Bound states of a waveguide link with two leads

· · ← A · · ·
· · · B C · ·
· · · D E · ↑
· · F G H I J
K L M N O · ·
· P · · · · ·

A to P are unit squares. Each arrow continues its row or column to infinity. With hard walls, bound the eigenvalues λₙ of −∇² below the continuum.

Bounds are rounded outwards (lower ones down, upper ones up). Gaps and binding energies come from the printed numbers.

The leads are 1 wide, so the continuum's edge is π² = 9.869604. Cutting off the leads and separating these pieces, with Neumann conditions on all sides that aren't entirely wall, can only lower any level that lies below the edge:

piece | size | hard on | levels/π²
A | 1×1 | right, top | (1/2)² + (1/2)² = 1/2; too high: (1/2)² + (3/2)² = 5/2
BCDE | 2×2 | left, right | (1/2)² + 0 = 1/4; (1/2)² + (1/2)² = 1/2; too high: 1 + 0 = 1
FM, LP | 1×2 | bottom, top | 0 + (1/2)² = 1/4; too high: 0 + 1 = 1
GHNO | 2×2 | bottom | 0 + (1/4)² = 1/16; (1/2)² + (1/4)² = 5/16; 0 + (3/4)² = 9/16; (1/2)² + (3/4)² = 13/16; too high: 1 + (1/4)² = 17/16
I | 1×1 | bottom, top | too high: 0 + 1 = 1
J | 1×1 | right, bottom | (1/2)² + (1/2)² = 1/2; too high: (1/2)² + (3/2)² = 5/2
K | 1×1 | left, bottom, top | too high: (1/2)² + 1 = 5/4

With ten values below 1, at most ten levels lie there. Hard walls around BCDE (2×2, with 1/2) and FGHMNO (3×2, with 13/36 and 25/36) prove at least three.

Cut each lead off. A hard wall at the cut raises the levels. A Robin wall with the coefficient κ = √(t − ε), where t is that lead's threshold, can only lower any level that lies below the energy ε. With ε at the edge, finite elements (Lehmann–Goerisch from below, Ritz from above) bracket the count:

lead kept, in widths | Robin levels ≥ | hard levels ≤ | count | time
0 | 2.384, 4.096, 5.632, 7.259, 7.911, 8.298, 8.640, 9.586, 11.19 | 2.386, 4.115, 5.665, 7.525, 7.966, 9.424, 10.30 | 6 to 8 | 0.4 s
1/2 | 2.385, 4.107, 5.651, 7.419, 7.954, 8.873, 9.052, 9.624, 11.02 | 2.386, 4.109, 5.655, 7.461, 7.961, 9.309, 9.666, 10.29 | 7 to 8 | 0.5 s
3/2 | 2.385, 4.107, 5.652, 7.439, 7.957, 9.057, 9.217, 9.658, 10.62 | 2.386, 4.108, 5.654, 7.443, 7.959, 9.139, 9.328, 9.791, 11.17 | 8 | 0.8 s

Putting ε at each level gives the lower bounds below, and trial tails that decay at the rate κ give the upper ones. Binding is the edge minus the upper bound.

n | κ | lower | upper | binding/edge | gap/binding
1 | 2.735 | 2.38550 | 2.38552 | 75.8% | 0.00027%
2 | 2.4 | 4.10781 | 4.10783 | 58.4% | 0.00035%
3 | 2.053 | 5.65306 | 5.65312 | 42.7% | 0.0014%
4 | 1.558 | 7.44098 | 7.44107 | 24.6% | 0.0037%
5 | 1.382 | 7.95764 | 7.95795 | 19.4% | 0.016%
6 | 0.8792 | 9.09616 | 9.09633 | 7.83% | 0.022%
7 | 0.7768 | 9.26581 | 9.26598 | 6.12% | 0.028%
8 | 0.4165 | 9.69579 | 9.69605 | 1.76% | 0.15%

So exactly eight levels lie below the edge. The maps give the trial probabilities in percent (uncertified), with the sign of ψ, or ± where both signs matter.

n = 1, with under 1% in the leads:
 ·  ·  · <1  ·  ·  ·
 ·  ·  ·  2  2  ·  ·
 ·  ·  · 11 10  ·  ·
 ·  ·  4 30 20  1 <1
<1 <1  3 12  5  ·  ·
 · <1  ·  ·  ·  ·  ·

n = 2, with under 1% in the leads:
  ·   ·   ·  +1   ·   ·   ·
  ·   ·   · +14 +12   ·   ·
  ·   ·   · +17 +19   ·   ·
  ·   ·  −6  −8  ±2  <1  <1
 <1  <1  −7 −12  −2   ·   ·
  ·  <1   ·   ·   ·   ·   ·

n = 3, with under 1% in the leads:
  ·   ·   ·  −1   ·   ·   ·
  ·   ·   ·  −8  −5   ·   ·
  ·   ·   ·  −3  ±3   ·   ·
  ·   · −13  ±7 +24  +2  <1
 <1  −3 −19  ±6  +6   ·   ·
  ·  <1   ·   ·   ·   ·   ·

n = 4, with 1% in the leads:
  ·   ·   ·  +6   ·   ·   ·
  ·   ·   · +18  +8   ·   ·
  ·   ·   ·  −9  −6   ·   ·
  ·   ·  −3 ±10  ±7  <1  <1
 <1  −2  −1 +13 +16   ·   ·
  ·  <1   ·   ·   ·   ·   ·

n = 5, with under 1% in the leads:
  ·   ·   ·  <1   ·   ·   ·
  ·   ·   ·  <1  <1   ·   ·
  ·   ·   ·  −2  +1   ·   ·
  ·   ·  ±1  −8  +8  +3  <1
 +6 +47 +11  −1  +2   ·   ·
  · +10   ·   ·   ·   ·   ·

n = 6, with 18% in the leads:
  ·   ·   ·  <1   ·   ·   ·
  ·   ·   ·  <1  <1   ·   ·
  ·   ·   ·  −1  +1   ·   ·
  ·   ·  +3  −3  +5 +20 +32
 −2  −7  +3  ±2  −1   ·   ·
  ·  −2   ·   ·   ·   ·   ·

n = 7, with 23% in the leads:
  ·   ·   · +33   ·   ·   ·
  ·   ·   · +10  −4   ·   ·
  ·   ·   ·  ±2  −8   ·   ·
  ·   ·  +1  +8  ±1  <1  <1
 <1  +1  −2  −5  −2   ·   ·
  ·  <1   ·   ·   ·   ·   ·

n = 8, with 25% in the leads:
  ·   ·   ·  −3   ·   ·   ·
  ·   ·   ·  ±1  <1   ·   ·
  ·   ·   ·  +5  −4   ·   ·
  ·   ·  −4  +7 −12  ±3 +13
 +2  +7  −8  ±3  ±1   ·   ·
  ·  +2   ·   ·   ·   ·   ·